A sum of squares for a multi-spin Ising model in a transverse field on a star with three arms

Each site has a spin ½ with Pauli matrices X, Y, Z, and a string is a product of these. Enclose the lowest eigenvalue E₀ of
  (a) H = Z₁Z₃Z₄ + Z₁Z₂Z₃ + Z₁Z₂Z₄ − 2X₁ − 2X₂ − 2X₃ − 2X₄
  (b) H = −Z₁Z₃Z₄ − Z₁Z₂Z₃ − 2Z₁Z₂Z₄ − X₁ − 2X₂ − X₃ − 2X₄

Bounds are rounded outwards (lower ones down, upper ones up). Unless stated otherwise, percentages come from the rounded numbers as printed.

(a) Giving each term its own lowest eigenvalue, E₀ ≥ −11. The aim is to write the energy as a constant plus squares A†A, whose means cannot be negative. H is unchanged by the site permutations (2 3 4) and (2 3). Average the ground state over the group that these generate, and write ≃ between operators that then have equal means. Then H ≃ 3Z₁Z₂Z₃ − 2X₁ − 6X₂. In A†A, two strings with real coefficients leave a cross term only if they commute, and a relative factor i reverses that. Take
  A₁ = 10Z₁ − 9iY₁ + 2Z₂Z₃ + 2Z₂Z₄ + 2Z₃Z₄
    A₁†A₁ = 193 − 180X₁ + 40Z₁Z₂Z₃ + 40Z₁Z₂Z₄ + 40Z₁Z₃Z₄ + 8Z₃Z₄ + 8Z₂Z₄ + 8Z₂Z₃ ≃ 193 − 180X₁ + 120Z₁Z₂Z₃ + 24Z₂Z₃
  A₂ = 10 + 2Z₁Z₃Z₄ + 2Z₁Z₂Z₃ − 10X₃ − Z₂Z₃
    A₂² = 209 + 40Z₁Z₃Z₄ + 40Z₁Z₂Z₃ − 200X₃ − 20Z₂Z₃ + 8Z₂Z₄ − 4Z₁Z₂Z₄ − 4Z₁ ≃ 209 + 76Z₁Z₂Z₃ − 200X₂ − 12Z₂Z₃ − 4Z₁
Let W = A₁†A₁ + 2A₂², and compare it with the energy term by term:
operator | coefficient in W | in 90H
Z₁Z₂Z₃ | 120 + 2·76 = 272 | 270
X₁ | −180 | −180
X₂ | 2·(−200) = −400 | −540
Z₂Z₃ | 24 + 2·(−12) = 0 | 0
Z₁ | 2·(−4) = −8 | 0
1 | 193 + 2·209 = 611 | 0
So 90H ≃ W − 611 − 2Z₁Z₂Z₃ − 140X₂ + 8Z₁. As ⟨W⟩ ≥ 0 and no string's mean exceeds 1 in size, E₀ ≥ (−611 − 2 − 140 − 8)/90 = −761/90 ≥ −8.4556.

For an upper bound, start from the state with X₁ = X₂ = X₃ = X₄ = 1. With c = cos θ and s = sin θ, U = exp(iθG/2) has U†PU = cP + i·sPG if P anticommutes with G. Apply U in turn for
  G = Z₁Y₂Z₄, c₁ = 40/41, s₁ = −9/41
  G = Z₁Y₃Z₄, c₂ = 40/41, s₂ = −9/41
  G = Z₁Y₂Z₃, c₃ = 40/41, s₃ = −9/41
Only products of the fixed strings have nonzero means in the starting state, so ⟨Z₁Z₃Z₄⟩ = s₂ = −9/41, ⟨Z₁Z₂Z₃⟩ = c₁s₃ = −360/1681, ⟨Z₁Z₂Z₄⟩ = s₁c₃ = −360/1681, ⟨X₁⟩ = c₁c₂c₃ = 64000/68921, ⟨X₂⟩ = c₁c₃ = 1600/1681, ⟨X₃⟩ = c₂c₃ = 1600/1681, ⟨X₄⟩ = c₁c₂ = 1600/1681. This gives ⟨H⟩ = −9/41 − 360/1681 − 360/1681 − 2·(64000/68921) − 2·(1600/1681) − 2·(1600/1681) − 2·(1600/1681) ≤ −8.2159.

Hence −8.4556 ≤ E₀ ≤ −8.2159, a gap of 2.9% of the trial energy's depth below the spectrum's mean (at 0). Numerically (uncertified) E₀ ≈ −8.2558, so the lower bound has 83% of the slack. Of the unrounded lower bound's slack in the ground state, in shares rounded to add up, the squares in turn hold 7%, 14%, and the leftover terms 79%.

(b) Term by term, E₀ ≥ −10. H is unchanged by the site permutation (2 4). Average the ground state over the group that this generates, and write ≃ between operators that then have equal means. Then H ≃ −2Z₁Z₂Z₃ − 2Z₁Z₂Z₄ − X₁ − 4X₂ − X₃. Take
  A₁ = 3 − Z₁Z₃Z₄ − 9Z₁Z₂Z₄ + iY₁Z₂Z₃ + 9iZ₁Z₂Y₄ − iZ₁Z₃Y₄ + 3Z₂Z₃
    A₁†A₁ = 183 − 60Z₁Z₃Z₄ − 60Z₁Z₂Z₄ + 18Z₂Z₃ − 2X₁Z₂Z₄ − 160X₄ − 18X₁Z₃Z₄ ≃ 183 − 60Z₁Z₂Z₃ − 60Z₁Z₂Z₄ + 18Z₂Z₃ − 2X₁Z₂Z₄ − 160X₂ − 18X₁Z₂Z₃
  A₂ = 4Z₁Z₂Z₄ + 6X₁ − 6X₃ + 3iY₁Z₃Z₄ − 3iZ₁Y₃Z₄
    A₂†A₂ = 106 − 48Z₁Z₂X₃Z₄ + 24X₁Z₂Z₃ − 90X₁X₃ − 72Z₁Z₃Z₄ − 72Y₁Y₃Z₄ ≃ 106 − 48Z₁Z₂X₃Z₄ + 24X₁Z₂Z₃ − 90X₁X₃ − 72Z₁Z₂Z₃ − 72Y₁Z₂Y₃
  A₃ = 9 − Z₁Z₃Z₄ + Z₁Z₂Z₃ − 2Z₁Z₂Z₄ − 4X₁ − 4X₃ − 3iY₁Z₂Z₃ − Z₂Z₃ − Z₃Z₄
    A₃†A₃ = 130 − 14Z₁Z₃Z₄ − 2Z₁Z₂Z₃ − 36Z₁Z₂Z₄ − 78X₁ − 72X₃ − 14Z₂Z₃ − 22Z₃Z₄ + 6X₁Z₂Z₄ + 16Z₁Z₂X₃Z₄ + 20X₁Z₃Z₄ + 32X₁X₃ + 8X₁Z₂Z₃ + 24Y₁Z₂Y₃ ≃ 130 − 16Z₁Z₂Z₃ − 36Z₁Z₂Z₄ − 78X₁ − 72X₃ − 36Z₂Z₃ + 6X₁Z₂Z₄ + 16Z₁Z₂X₃Z₄ + 28X₁Z₂Z₃ + 32X₁X₃ + 24Y₁Z₂Y₃
Let W = 6A₁†A₁ + A₂†A₂ + 3A₃†A₃:
operator | in W | in 240H
Z₁Z₂Z₃ | 6·(−60) − 72 + 3·(−16) = −480 | −480
Z₁Z₂Z₄ | 6·(−60) + 3·(−36) = −468 | −480
X₁ | 3·(−78) = −234 | −240
X₂ | 6·(−160) = −960 | −960
X₃ | 3·(−72) = −216 | −240
Z₂Z₃ | 6·18 + 3·(−36) = 0 | 0
X₁Z₂Z₄ | 6·(−2) + 3·6 = 6 | 0
X₁Z₂Z₃ | 6·(−18) + 24 + 3·28 = 0 | 0
Z₁Z₂X₃Z₄ | −48 + 3·16 = 0 | 0
X₁X₃ | −90 + 3·32 = 6 | 0
Y₁Z₂Y₃ | −72 + 3·24 = 0 | 0
1 | 6·183 + 106 + 3·130 = 1594 | 0
So 240H ≃ W − 1594 − 12Z₁Z₂Z₄ − 6X₁ − 24X₃ − 6X₁Z₂Z₄ − 6X₁X₃. Thus E₀ ≥ (−1594 − 12 − 6 − 24 − 6 − 6)/240 = −103/15 ≥ −6.8667.

For an upper bound, start from the state with X₁ = X₂ = X₃ = X₄ = 1. Apply U in turn for
  G = Z₁Y₂Z₄, c₁ = 12/13, s₁ = 5/13
  G = Z₁Y₃Z₄, c₂ = 24/25, s₂ = 7/25
  G = Z₁Z₂Y₃, c₃ = 24/25, s₃ = 7/25
Then ⟨Z₁Z₃Z₄⟩ = s₂c₃ = 168/625, ⟨Z₁Z₂Z₃⟩ = c₂s₃ = 168/625, ⟨Z₁Z₂Z₄⟩ = s₁ = 5/13, ⟨X₁⟩ = c₁c₂c₃ = 6912/8125, ⟨X₂⟩ = c₁c₃ = 288/325, ⟨X₃⟩ = c₂c₃ = 576/625, ⟨X₄⟩ = c₁c₂ = 288/325. This gives ⟨H⟩ = −168/625 − 168/625 − 2·(5/13) − 6912/8125 − 2·(288/325) − 576/625 − 2·(288/325) ≤ −6.6237.

Hence −6.8667 ≤ E₀ ≤ −6.6237, a gap of 3.7% of the trial energy's depth below the spectrum's mean (at 0). Numerically E₀ ≈ −6.6920, so the lower bound has 72% of the slack. The squares hold 31%, 15%, 14%, and the leftover terms 40%.